Which excitation classes a density-matrix bound needs: silabenzene (C₅H₆Si), (6e, 6o)

The model geometry is planar C2v, with these bond lengths in Å: C1–C2, C1–C5 1.39; C2–C3, C4–C5 1.38; Si–C3, Si–C4 1.80; C1–H1 1.08; C2–H2, C5–H6 1.08; C3–H3, C4–H5 1.08; Si–H4 1.45. Angles: C5–C1–C2 126°, C3–C2–C1 126°, H2–C2–C1 116°, H3–C3–C2 118°. H is the Coulomb Hamiltonian of 6 electrons in the 6 natural orbitals of a ¹A₁ CASSCF/6-31G solution, with 22 inner orbitals (13 a₁, 1 b₁, 8 b₂) kept full. This finite model is defined by its integrals in double precision, and its lower bounds say nothing about the continuum.

Orbitals (C2v labels; main atomic weights):
1 (b₁): π(C–C, Si–C); C2/C5 2p 41%, C3/C4 2p 29%, C1 2p 21%
2 (a₂): π(C2–C3, C4–C5); C3/C4 2p 52%, C2/C5 2p 48%
3 (b₁): π(C–C, Si–C); Si 3p 38%, C1 2p 31%, C3/C4 2p 23%
4 (b₁): π*(C–C, Si–C); Si 3p 43%, C1 2p 27%
5 (a₂): π*(C2–C3, C4–C5); C2/C5 2p 52%, C3/C4 2p 47%
6 (b₁): π*(C–C, Si–C); C2/C5 2p 40%, C3/C4 2p 29%, C1 2p 21%

The determinant Φ with occupations |222000⟩ lies at −481.5937 hartree. E is H's lowest singlet eigenvalue, in millihartree (mEh) from there, and −E will be called the correlation energy. If operators are sorted by whether each index is filled or empty in Φ, which classes tighten the lower bound?

Energy bounds are rounded outwards (lower ones down, upper ones up). The gaps and percentages that follow come from the printed numbers.

⟨H⟩ is linear in the one- and two-electron density matrices (the moments), so its minimum under conditions that every state obeys is a lower bound, here certified in interval arithmetic. The minimizing moments are called the optimum. With annihilators a, occupations n = a†a and their total N, ⟨B†B⟩ ≥ 0 for any linear combination B of monomials aa (D), a†a† (Q) or a†a (G). For aaa (T1) or a†aa (T2), the three-electron terms cancel in ⟨B†B + BB†⟩ ≥ 0. The moments are spin-invariant, and obey the sum rules ⟨X(N − 6)⟩ = ⟨XS_z⟩ = 0 for X = 1 or a†a.

Full CI (95 ¹A₁ functions) gives a state Ψ with the leading weights |222000⟩ 0.865, |211110⟩ 0.037, |220200⟩ 0.031, |202020⟩ 0.020, |112011⟩ 0.016, |121101⟩ 0.014 and occupations 1.953, 1.894, 1.873, 0.127, 0.109, 0.045. Ψ proves E ≤ −75.547 and is numerically exact, so a lower bound's gap to that is its own slack. DQG gives E ≥ −87.67 in 0.04 s, a gap of 12.123 mEh, or 16% of the correlation energy.

Write o for an annihilator on the filled orbitals 1, 2 and 3, and v for one on the empty 4, 5 and 6. The column Φ has ⟨B†B⟩, or ⟨B†B + BB†⟩, in Φ for a monomial B on distinct spin orbitals. Moments are uncertified. Barring one class of monomials from the B of DQG gives:
class | monomials | Φ | E ≥ without it | factor on the gap
oo (D) | C(6,2) = 15 | 1 | −90.80 | ×1.26
ov (D) | 6×6 = 36 | 0 | −89.31 | ×1.14
vv (D) | C(6,2) = 15 | 0 | −90.84 | ×1.26
o†o† (Q) | C(6,2) = 15 | 0 | −90.43 | ×1.23
o†v† (Q) | 6×6 = 36 | 0 | −89.10 | ×1.12
v†v† (Q) | C(6,2) = 15 | 1 | −90.42 | ×1.23
o†o (G) | 6×6 = 36 | 0 | −131.1 | ×4.58
o†v (G) | 6×6 = 36 | 0 | −186.6 | ×9.16
v†o (G) | 6×6 = 36 | 1 | −173.1 | ×8.05
v†v (G) | 6×6 = 36 | 0 | −143.9 | ×5.64

Without vv, the optimum violates D, for example on orbitals 3 [π(C–C, Si–C)] and 4, 6 [π*(C–C, Si–C)]. Take B₁ = a₃↓a₃↑, B₂ = a₄↓a₄↑ and B₃ = a₆↓a₆↑.
rounded mean of | Ψ | optimum
B₁†B₁ = n₃↑n₃↓ | 0.9097 | 0.9122
B₂†B₂ = n₄↑n₄↓ | 0.0366 | 0.0387
B₃†B₃ = n₆↑n₆↓ | 0.0058 | 0.0121
B₁†B₂ = a†₃↑a†₃↓a₄↓a₄↑ | −0.1753 | −0.1750
B₁†B₃ = a†₃↑a†₃↓a₆↓a₆↑ | −0.0299 | −0.0806
B₂†B₃ = a†₄↑a†₄↓a₆↓a₆↑ | 0.0082 | 0.0040
For B = B₁ + 3B₂ + 3B₃, the last column gives ⟨B†B⟩ = 0.9122 + 9×0.0387 + 9×0.0121 − 6×0.1750 − 6×0.0806 + 18×0.0040 = −0.0922, against 0.2077 in Ψ.

Without o†o†, the optimum violates Q, for example on orbitals 1, 3 [π(C–C, Si–C)] and 4 [π*(C–C, Si–C)]. Take B₁ = a†₄↑a†₄↓, B₂ = a†₃↑a†₃↓ and B₃ = a†₁↑a†₁↓.
rounded mean of | Ψ | optimum
B₁†B₁ = (1−n₄↑)(1−n₄↓) = 1 − n₄↑ − n₄↓ + n₄↑n₄↓ | 0.910 | 0.915
B₂†B₂ = (1−n₃↑)(1−n₃↓) = 1 − n₃↑ − n₃↓ + n₃↑n₃↓ | 0.037 | 0.034
B₃†B₃ = (1−n₁↑)(1−n₁↓) = 1 − n₁↑ − n₁↓ + n₁↑n₁↓ | 0.007 | 0.014
B₁†B₂ = a₄↓a₄↑a†₃↑a†₃↓ = a†₃↑a†₃↓a₄↓a₄↑ | −0.175 | −0.174
B₁†B₃ = a₄↓a₄↑a†₁↑a†₁↓ = a†₁↑a†₁↓a₄↓a₄↑ | −0.033 | −0.080
B₂†B₃ = a₃↓a₃↑a†₁↑a†₁↓ = a†₁↑a†₁↓a₃↓a₃↑ | 0.009 | 0.005
For B = B₁ + 4B₂ + 3B₃, the last column gives ⟨B†B⟩ = 0.915 + 16×0.034 + 9×0.014 − 8×0.174 − 6×0.080 + 24×0.005 = −0.167, against 0.183 in Ψ.

Without o†v, the optimum violates G, for example on orbitals 2 [π(C2–C3, C4–C5)], 3 [π(C–C, Si–C)], 4 [π*(C–C, Si–C)] and 5 [π*(C2–C3, C4–C5)]. Take B₁ = a†₄↑a₂↑, B₂ = a†₃↑a₅↑ and B₃ = a†₃↓a₅↓.
rounded mean of | Ψ | optimum
B₁†B₁ = n₂↑(1−n₄↑) = n₂↑ − n₂↑n₄↑ | 0.905 | 0.834
B₂†B₂ = (1−n₃↑)n₅↑ = n₅↑ − n₃↑n₅↑ | 0.022 | 0.132
B₃†B₃ = (1−n₃↓)n₅↓ = n₅↓ − n₃↓n₅↓ | 0.022 | 0.132
B₁†B₂ = a†₂↑a₄↑a†₃↑a₅↑ = a†₂↑a†₃↑a₅↑a₄↑ | −0.078 | −0.339
B₁†B₃ = a†₂↑a₄↑a†₃↓a₅↓ = a†₂↑a†₃↓a₅↓a₄↑ | −0.106 | −0.203
B₂†B₃ = a†₅↑a₃↑a†₃↓a₅↓ = −a†₃↓a†₅↑a₅↓a₃↑ | 0.017 | −0.008
For B = B₁ + 2B₂ + B₃, the last column gives ⟨B†B⟩ = 0.834 + 4×0.132 + 0.132 − 4×0.339 − 2×0.203 − 4×0.008 = −0.300, against 0.559 in Ψ.

Now add one three-index class to DQG. An eigenvalue is the least value of a condition's mean square over B with coefficients of norm 1, here at the DQG optimum (– if above −10⁻⁵).
class | monomials | Φ | eigenvalue | E ≥ | gap closed
ooo (T1) | C(6,3) = 20 | 1 | – | −87.67 | 0%
oov (T1) | C(6,2)×6 = 90 | 0 | −0.0094 | −83.30 | 36%
ovv (T1) | 6×C(6,2) = 90 | 0 | −0.0087 | −83.56 | 34%
vvv (T1) | C(6,3) = 20 | 1 | – | −87.67 | 0%
o†oo (T2) | 6×C(6,2) = 90 | 0 | −0.0014 | −87.66 | 0.1%
o†ov (T2) | 6×6×6 = 216 | 0 | −0.017 | −83.64 | 33%
o†vv (T2) | 6×C(6,2) = 90 | 1 | – | −87.67 | 0%
v†oo (T2) | 6×C(6,2) = 90 | 1 | – | −87.67 | 0%
v†ov (T2) | 6×6×6 = 216 | 0 | −0.017 | −83.55 | 34%
v†vv (T2) | 6×C(6,2) = 90 | 0 | −0.0013 | −87.66 | 0.1%

Within oov, the DQG optimum violates T1, for example on orbitals 1 [π(C–C, Si–C)], 2 [π(C2–C3, C4–C5)], 3 [π(C–C, Si–C)], 4 [π*(C–C, Si–C)], 5 [π*(C2–C3, C4–C5)] and 6 [π*(C–C, Si–C)]. Take B₁ = a₆↑a₃↑a₁↓, B₂ = a₅↑a₃↑a₂↓ and B₃ = a₄↑a₃↓a₃↑ (braces are anticommutators).
rounded mean of | Ψ | DQG
{B₁†, B₁} = n₁↓n₃↑n₆↑ + (1−n₁↓)(1−n₃↑)(1−n₆↑) = 1 − n₁↓ − n₃↑ − n₆↑ + n₁↓n₃↑ + n₁↓n₆↑ + n₃↑n₆↑ | 0.0094 | 0.0069
{B₂†, B₂} = n₂↓n₃↑n₅↑ + (1−n₂↓)(1−n₃↑)(1−n₅↑) | 0.0081 | 0.0040
{B₃†, B₃} = n₃↑n₃↓n₄↑ + (1−n₃↑)(1−n₃↓)(1−n₄↑) | 0.0048 | 0.0035
{B₁†, B₂} = [n₃↑ + (1−n₃↑)]a†₁↓a†₆↑a₅↑a₂↓ = a†₁↓a†₆↑a₅↑a₂↓ | 0.0051 | 0.0055
{B₁†, B₃} = −[n₃↑ + (1−n₃↑)]a†₁↓a†₆↑a₄↑a₃↓ = −a†₁↓a†₆↑a₄↑a₃↓ | −0.0030 | −0.0058
{B₂†, B₃} = −[n₃↑ + (1−n₃↑)]a†₂↓a†₅↑a₄↑a₃↓ = −a†₂↓a†₅↑a₄↑a₃↓ | 0.0021 | 0.0048
For B = B₁ − B₂ + B₃, the last column gives ⟨B†B + BB†⟩ = 0.0069 + 0.0040 + 0.0035 − 2×0.0055 − 2×0.0058 − 2×0.0048 = −0.0178, against 0.0019 in Ψ. Alone, this 3×3 block gives E ≥ −86.09, closing 13% of the gap.

Two classes in the same B also bring their cross terms. The best six of the 21 pairs within T1 or T2:
pair | their separate shares | E ≥ | gap closed
oov with vvv | 36% and 0% | −81.39 | 52%
ooo with ovv | 0% and 34% | −81.46 | 51%
o†ov with v†ov | 33% and 34% | −81.51 | 51%
oov with ovv | 36% and 34% | −81.60 | 50%
o†vv with v†ov | 0% and 34% | −82.12 | 46%
o†ov with v†oo | 33% and 0% | −82.28 | 44%

Across oov and vvv, the DQG optimum violates T1, for example on orbitals 2 [π(C2–C3, C4–C5)], 3 [π(C–C, Si–C)], 4 [π*(C–C, Si–C)], 5 [π*(C2–C3, C4–C5)] and 6 [π*(C–C, Si–C)]. Take B₁ = a₆↑a₅↑a₄↑ and B₂ = a₆↑a₃↑a₂↑.
rounded mean of | Ψ | DQG
{B₁†, B₁} = n₄↑n₅↑n₆↑ + (1−n₄↑)(1−n₅↑)(1−n₆↑) = 1 − n₄↑ − n₅↑ − n₆↑ + n₄↑n₅↑ + n₄↑n₆↑ + n₅↑n₆↑ | 0.873 | 0.885
{B₂†, B₂} = n₂↑n₃↑n₆↑ + (1−n₂↑)(1−n₃↑)(1−n₆↑) | 0.015 | 0.005
{B₁†, B₂} = [n₆↑ + (1−n₆↑)]a†₄↑a†₅↑a₃↑a₂↑ = a†₄↑a†₅↑a₃↑a₂↑ | −0.078 | −0.094
In the last column the cross term's size exceeds the Cauchy–Schwarz limit √(0.885×0.005) = 0.067. For B = B₁ + 7B₂, ⟨B†B + BB†⟩ = 0.885 + 49×0.005 − 14×0.094 = −0.186, against 0.516 in Ψ. Alone, this 2×2 block gives E ≥ −87.50, closing 1.4% of the gap.

Across o†ov and v†ov, the DQG optimum violates T2, for example on orbitals 1 [π(C–C, Si–C)], 2 [π(C2–C3, C4–C5)], 3 [π(C–C, Si–C)], 4 [π*(C–C, Si–C)], 5 [π*(C2–C3, C4–C5)] and 6 [π*(C–C, Si–C)]. Take B₁ = a†₄↓a₆↑a₃↑, B₂ = a†₅↓a₆↑a₂↑ and B₃ = a†₃↓a₆↑a₁↑.
rounded mean of | Ψ | DQG
{B₁†, B₁} = n₃↑(1−n₄↓)n₆↑ + (1−n₃↑)n₄↓(1−n₆↑) = n₄↓ − n₃↑n₄↓ + n₃↑n₆↑ − n₄↓n₆↑ | 0.0566 | 0.0491
{B₂†, B₂} = n₂↑(1−n₅↓)n₆↑ + (1−n₂↑)n₅↓(1−n₆↑) | 0.0440 | 0.0333
{B₃†, B₃} = n₁↑(1−n₃↓)n₆↑ + (1−n₁↑)n₃↓(1−n₆↑) | 0.0103 | 0.0139
{B₁†, B₂} = −[n₆↑ + (1−n₆↑)]a†₃↑a†₅↓a₄↓a₂↑ = −a†₃↑a†₅↓a₄↓a₂↑ | 0.0389 | 0.0403
{B₁†, B₃} = −[n₆↑ + (1−n₆↑)]a†₃↑a†₃↓a₄↓a₁↑ = −a†₃↑a†₃↓a₄↓a₁↑ | 0.0005 | 0.0041
{B₂†, B₃} = −[n₆↑ + (1−n₆↑)]a†₂↑a†₃↓a₅↓a₁↑ = −a†₂↑a†₃↓a₅↓a₁↑ | −0.0010 | −0.0027
For B = 3B₁ − 4B₂ − 2B₃, the last column gives ⟨B†B + BB†⟩ = 9×0.0491 + 16×0.0333 + 4×0.0139 − 24×0.0403 − 12×0.0041 − 16×0.0027 = −0.0293, against 0.2990 in Ψ. Alone, this 3×3 block gains next to nothing.

From the best pair, classes are added according to the eigenvalue that they expose at the last optimum.
added | eigenvalue | spin-adapted operators | E ≥ | gap over −E | DQG gap closed | seconds
oov, vvv | −0.014 | 45 | −81.39 | 7.7% | 52% | 0.05
ovv | −0.0073 | 81 | −78.74 | 4.2% | 74% | 0.07
ooo | −0.00095 | 90 | −78.40 | 3.8% | 76% | 0.07
o†ov, v†ov | −0.00061 | 252 | −78.35 | 3.7% | 77% | 0.2
o†vv | −0.00081 | 288 | −78.04 | 3.3% | 79% | 0.2
o†oo | −0.00092 | 324 | −77.283 | 2.3% | 86% | 0.2
v†vv | −0.00068 | 360 | −76.749 | 1.6% | 90% | 0.3
v†oo | −0.00041 | 396 | −76.068 | 0.69% | 96% | 0.3

With 11% of the operators, oov and vvv bring 54% of what all of T1 and T2 bring.